The ground-state spin of Fe₇ as a pair of butterflies sharing a wing tip

All 7 sites are Fe³⁺ (s = 5/2). H = Σ J Sᵢ·Sⱼ over 10 bonds (model values, cm⁻¹):
J = 10 on 1–2, 1–3, 1–4, 2–3, 2–4, 4–5, 4–6, 5–6, 5–7, 6–7
Without diagonalizing, which total spin from 1/2 to 35/2 has the least energy E(S)? M is the total Sᶻ.

Bounds are rounded outwards (lower ones down, upper ones up). Differences and the percentage come from the printed bounds.

Lieb–Mattis fails on the loop 1–2–3–1, with its 3 antiferromagnetic bonds. A best collinear state turns 3, 4, 7 down and frustrates 1–2, 5–6, for an energy −625 + 2×125 = −375 and |M| = 5/2.

S(A) sums the spins on the sites A, and a ⊗ b → c gives the sizes of two spins and of their sum. In a coupled state Sᵢ acts as gᵢS(A) (projection theorem), with g = 1 at first. Joining A to B adds the energy K times the product S(A)·S(B), where K = Σ J gᵢgⱼ over the bonds between them:
  Align S(1,2) to 5: g = 1/2, inner bonds 10×6.25 = 62.5.
  Align S(5,6) to 5: g = 1/2, inner bonds 10×6.25 = 62.5.
  S(5,6) with S₇, 5 ⊗ 5/2 → 5/2: product (8.75 − 30 − 8.75)/2 = −15, K = 2×10×(1/2) = 10, energy −150; g scales by (30 − 15)/8.75 = 12/7 and −5/7.
  S(1,2) with S₃, 5 ⊗ 5/2 → 5/2: product (8.75 − 30 − 8.75)/2 = −15, K = 2×10×(1/2) = 10, energy −150; g scales by (30 − 15)/8.75 = 12/7 and −5/7.
  S(1,2,3) with S(5,6,7), 5/2 ⊗ 5/2 → 5: product (30 − 8.75 − 8.75)/2 = 6.25, K = 0, energy 0; g scales by 1/2 and 1/2.
  S(1,2,3,5,6,7) with S₄, 5 ⊗ 5/2 → 5/2: product (8.75 − 30 − 8.75)/2 = −15, K = 4×10×(3/7) = 120/7, energy −1800/7.
So min E ≤ 2×62.5 − 2×150 − 1800/7 = −3025/7, with S = 5/2. A matrix-product state certifies E(5/2) ≤ −440.73. Any sector with a lower bound above that is out.

Split H − 53.2M into solvable pieces, whose minima add up to a lower bound. M′ is a piece's own M:
  7 S₁·S₃ − 21M′ is least at 5/2 ⊗ 5/2 → 2: 7×(−5.75) − 21×2 = −82.25; likewise S₂·S₃, S₅·S₇ and S₆·S₇
  0.2 S₄·S(1,2,5,6) is least at 5/2 ⊗ 10 → 15/2: 0.2×(−27.5) = −5.5
  0.8 S(1,2,3)² − 5.6M′ is least at spin 5/2: 0.8×8.75 − 5.6×(5/2) = −7; likewise S(5,6,7)²
  4.2 S(1,2,4)² − 21M′ is least at spin 3/2: 4.2×3.75 − 21×(3/2) = −15.75; likewise S(4,5,6)²
  1.4 S(1,2)·S(3,4) − 5.6M′ is least at 5 ⊗ 5 → 3: 1.4×(−24) − 5.6×3 = −50.4; likewise S(4,7)·S(5,6)
Bonds in several pieces get their full J: 8.4 + 1.6 = 10 on 1–2; 7 + 1.6 + 1.4 = 10 on 1–3; 8.4 + 1.4 + 0.2 = 10 on 1–4 (and bonds equivalent by symmetry). The pieces' fields total 2×21 + 2×5.6 = 53.2 on every site. Subtract the squares' s(s+1) terms, 262.5. The sum is −4×82.25 − 5.5 − 2×7 − 2×15.75 − 2×50.4 − 262.5 = −743.3, so at M = S, E(S) ≥ −743.3 + 53.2S. That reaches −440.73 at S ≈ 5.69, and excludes S ≥ 13/2.

A moment bound minimizes ⟨H⟩ requiring only ⟨O†O⟩ ≥ 0 for spin polynomials O of a given degree (at degree 3, scalars and vectors on connected sites), and that S² acts as S(S+1) in the moments used. Optimality adds two facts about a sector's lowest state: ⟨[H, Sᵢ·Sⱼ×Sₖ]⟩ = 0, and ⟨[O, [H, O]]⟩ ≥ 0 for O = Σ c Sᵢ·Sⱼ. Certified bounds on E(S) (costs are for S = 5/2), with a dash where one wasn't run:
S | multiplets | degree 1 (7 moments, <0.1 s) ≥ | degree 2 (61, <0.1 s) ≥ | + optimality (61, <0.1 s) ≥ | + degree 3 (182, 0.2 s) ≥ | trial ≤
1/2 | 1050 | −514.06 | −440.10 | – | – | −439.34
3/2 | 1974 | −522.40 | −443.31 | −443.19 | −442.59 | −439.89
5/2 | 2666 | −525.01 | −441.03 | −441.00 | −440.74 | −440.73
7/2 | 3060 | −504.48 | −420.40 | −420.13 | −419.15 | −418.94
9/2 | 3150 | −478.04 | −393.30 | – | – | –
11/2 | 2975 | −445.64 | −359.92 | – | – | –
The spins not listed are already excluded.

Degree 1 removes none; degree 2 removes S = 1/2, 7/2, 9/2 and 11/2; optimality removes none; degree 3 removes none. E(5/2) is enclosed to 0.01 cm⁻¹ (0.0023% of 440.73). The bounds don't decide between S = 3/2 and 5/2. The trial energy for S = 3/2 is 0.84 cm⁻¹ above that for 5/2, and E(3/2) is enclosed to 2.7.

Uncertified mean ⟨Sᶻᵢ⟩ at M = S = 5/2 in the last relaxation (trial state in brackets): 1.93 (1.93) on {1,2,5,6}, −1.71 (−1.71) on {3,7}, −1.79 (−1.79) on {4}. Over all sites they add up to M, apart from rounding.